Temple's inequality by Wick ordering in three dimensions

(a) A particle in three dimensions has H = −∇² + V with V = x⁴/4 + x²y² + x²z²/5 + y⁴/10 + x² − yz/5 + z² (ħ²/2m = 1). E₀ is its lowest energy. Enclose E₀ from the mean and variance of H in a Gaussian.
(b) As in (a), with V = x⁴/4 + x²y² + x²z²/5 + y⁴/10 + x² + y² − yz/5 + z².
(c) As in (a), with V = x⁴/4 + x²y² + x²z²/5 + y⁴/10 + x² + 4y² − yz/5 + z².

Bounds are rounded outwards (lower ones down, upper ones up), and energy variances are rounded up. Gaps and percentages come from the rounded numbers as printed.

(a) The ground state is unchanged by every reversal of coordinates that keeps V; let E₁ be the next such level. With V₀ = 25x²/16 + 9y²/16 + 9z²/16,
  V − V₀ = (1/4)(x² + y²/2 − 11/8)² + (3/80)(y² − 13/4)² + 3x²y²/4 + x²z²/5 + x²/8 + (1/40)(y − 4z)² + 3z²/80 − 139/160
V₀'s first such excited state is the one that grows as y² times its Gaussian, at 5/4 + 3/4 + 3/4 + 3/2 + 3/2 = 23/4, so E₁ ≥ 23/4 − 139/160 > 24/5 = ρ. If E₁ ≥ ρ, then (H − E₀)(H − ρ) ≥ 0, so a state of mean energy η < ρ and variance σ² gives Temple's bounds η − σ²/(ρ − η) ≤ E₀ ≤ η.

If a Gaussian φ² gives x the variance α, the Wick powers :x²: = x² − α, :x³: = x³ − 3αx and :x⁴: = x⁴ − 6αx² + 3α² are orthogonal, with ⟨(:xⁿ:)²⟩ = n!αⁿ. Mixed powers are their products. In them, the constant term of Hφ/φ is η and the rest gives σ².

Take φ = e^(−x² − y²/2 − z²/2), with variances (1/4, 1/2, 1/2). Then
  Hφ/φ = x⁴/4 + x²y² + x²z²/5 + y⁴/10 − 3x² − y² − yz/5 + 4
    = (1/4):x⁴: + :x²y²: + (1/5):x²z²: + (1/10):y⁴: − (81/40):x²: − (9/20):y²: − (1/5):yz: + (1/20):z²: + 967/320
  σ² = (1/4)²(3/32) + (1/16) + (1/5)²(1/16) + (1/10)²(3/2) + (81/40)²(1/8) + (9/20)²(1/2) + (1/5)²(1/4) + (1/20)²(1/2) ≤ 0.711
with 72% of that from :x²:. So η = 967/320 and E₀ ≥ 967/320 − 0.711/(24/5 − 967/320) > 2.622.

Take φ = e^(−3x²/4 − y²/2 − z²/2), with variances (1/3, 1/2, 1/2). Then
  Hφ/φ = x⁴/4 + x²y² + x²z²/5 + y⁴/10 − 5x²/4 − y² − yz/5 + 7/2
    = (1/4):x⁴: + :x²y²: + (1/5):x²z²: + (1/10):y⁴: − (3/20):x²: − (11/30):y²: − (1/5):yz: + (1/15):z²: + 353/120
  σ² = (1/4)²(8/27) + (1/9) + (1/5)²(1/9) + (1/10)²(3/2) + (3/20)²(2/9) + (11/30)²(1/2) + (1/5)²(1/4) + (1/15)²(1/2) ≤ 0.234
with 47% of that from :x²y²:. So η = 353/120 and E₀ ≥ 353/120 − 0.234/(24/5 − 353/120) > 2.815.

So 2.815 ≤ E₀ ≤ 2.942, a gap of 4.4% of the zero-point energy (2.90). Numerically (uncertified) E₀ ≈ 2.9024. On the same scale the lower bounds 2.622 and 2.815 miss it by 9.7% and 3.0%, and the upper bounds 3.022 and 2.942 by 4.1% and 1.4%.

(b) With V₀ = 36x²/25 + 121y²/100 + 81z²/100,
  V − V₀ = (1/4)(x² + 2y²/5 − 22/25)² + (3/50)(y² − 39/20)² + 4x²y²/5 + x²z²/5 + (1/5)(y − z/2)² + 7z²/50 − 1687/4000
V₀'s first such excited state is the one that grows as z² times its Gaussian, at 6/5 + 11/10 + 9/10 + 9/5 + 9/5 = 34/5, so E₁ ≥ 34/5 − 1687/4000 > 63/10 = ρ.

Take φ = e^(−3x²/4 − 3y²/4 − z²/2), with variances (1/3, 1/3, 1/2). Then
  Hφ/φ = x⁴/4 + x²y² + x²z²/5 + y⁴/10 − 5x²/4 − 5y²/4 − yz/5 + 4
    = (1/4):x⁴: + :x²y²: + (1/5):x²z²: + (1/10):y⁴: − (19/60):x²: − (43/60):y²: − (1/5):yz: + (1/15):z²: + 617/180
  σ² = (1/4)²(8/27) + (4/81) + (1/5)²(1/9) + (1/10)²(8/27) + (19/60)²(2/9) + (43/60)²(2/9) + (1/5)²(1/6) + (1/15)²(1/2) ≤ 0.221
with 52% of that from :y²:. So η = 617/180 and E₀ ≥ 617/180 − 0.221/(63/10 − 617/180) > 3.350.

Take φ = e^(−3x²/4 − 2y²/3 − z²/2), with variances (1/3, 3/8, 1/2). Then
  Hφ/φ = x⁴/4 + x²y² + x²z²/5 + y⁴/10 − 5x²/4 − 7y²/9 − yz/5 + 23/6
    = (1/4):x⁴: + :x²y²: + (1/5):x²z²: + (1/10):y⁴: − (11/40):x²: − (79/360):y²: − (1/5):yz: + (1/15):z²: + 1309/384
  σ² = (1/4)²(8/27) + (1/16) + (1/5)²(1/9) + (1/10)²(243/512) + (11/40)²(2/9) + (79/360)²(9/32) + (1/5)²(3/16) + (1/15)²(1/2) ≤ 0.131
with 48% of that from :x²y²:. So η = 1309/384 and E₀ ≥ 1309/384 − 0.131/(63/10 − 1309/384) > 3.363.

So 3.363 ≤ E₀ ≤ 3.409, a gap of 1.4% of the zero-point energy. Numerically (uncertified) E₀ ≈ 3.3933. On the same scale the lower bounds 3.350 and 3.363 miss it by 1.3% and 0.89%, and the upper bounds 3.428 and 3.409 by 1.0% and 0.46%.

(c) With V₀ = 121x²/100 + 4y² + 81z²/100,
  V − V₀ = (1/4)(x² + y²/2 − 21/50)² + (3/80)(y² − 29/15)² + 3x²y²/4 + x²z²/5 + (1/4)(y − 2z/5)² + 3z²/20 − 691/3750
V₀'s first such excited state is the one that grows as z² times its Gaussian, at 11/10 + 2 + 9/10 + 9/5 + 9/5 = 38/5, so E₁ ≥ 38/5 − 691/3750 > 37/5 = ρ.

Take φ = e^(−3x²/4 − y² − z²/2), with variances (1/3, 1/4, 1/2). Then
  Hφ/φ = x⁴/4 + x²y² + x²z²/5 + y⁴/10 − 5x²/4 − yz/5 + 9/2
    = (1/4):x⁴: + :x²y²: + (1/5):x²z²: + (1/10):y⁴: − (2/5):x²: + (29/60):y²: − (1/5):yz: + (1/15):z²: + 413/96
  σ² = (1/4)²(8/27) + (1/36) + (1/5)²(1/9) + (1/10)²(3/32) + (2/5)²(2/9) + (29/60)²(1/8) + (1/5)²(1/8) + (1/15)²(1/2) ≤ 0.124
with 29% of that from :x²:. So η = 413/96 and E₀ ≥ 413/96 − 0.124/(37/5 − 413/96) > 4.2620.

Take φ = e^(−7x²/10 − 21y²/20 − z²/2), with variances (5/14, 5/21, 1/2). Then
  Hφ/φ = x⁴/4 + x²y² + x²z²/5 + y⁴/10 − 24x²/25 − 41y²/100 − yz/5 + 9/2
    = (1/4):x⁴: + :x²y²: + (1/5):x²z²: + (1/10):y⁴: − (181/2100):x²: + (9/100):y²: − (1/5):yz: + (1/14):z²: + 10097/2352
  σ² = (1/4)²(1875/4802) + (625/21609) + (1/5)²(25/196) + (1/10)²(5000/64827) + (181/2100)²(25/98) + (9/100)²(50/441) + (1/5)²(5/42) + (1/14)²(1/2) ≤ 0.0694
with 42% of that from :x²y²:. So η = 10097/2352 and E₀ ≥ 10097/2352 − 0.0694/(37/5 − 10097/2352) > 4.2706.

So 4.2706 ≤ E₀ ≤ 4.2930, a gap of 0.52% of the zero-point energy. Numerically (uncertified) E₀ ≈ 4.28676. On the same scale the lower bounds 4.2620 and 4.2706 miss it by 0.58% and 0.38%, and the upper bounds 4.3021 and 4.2930 by 0.36% and 0.15%.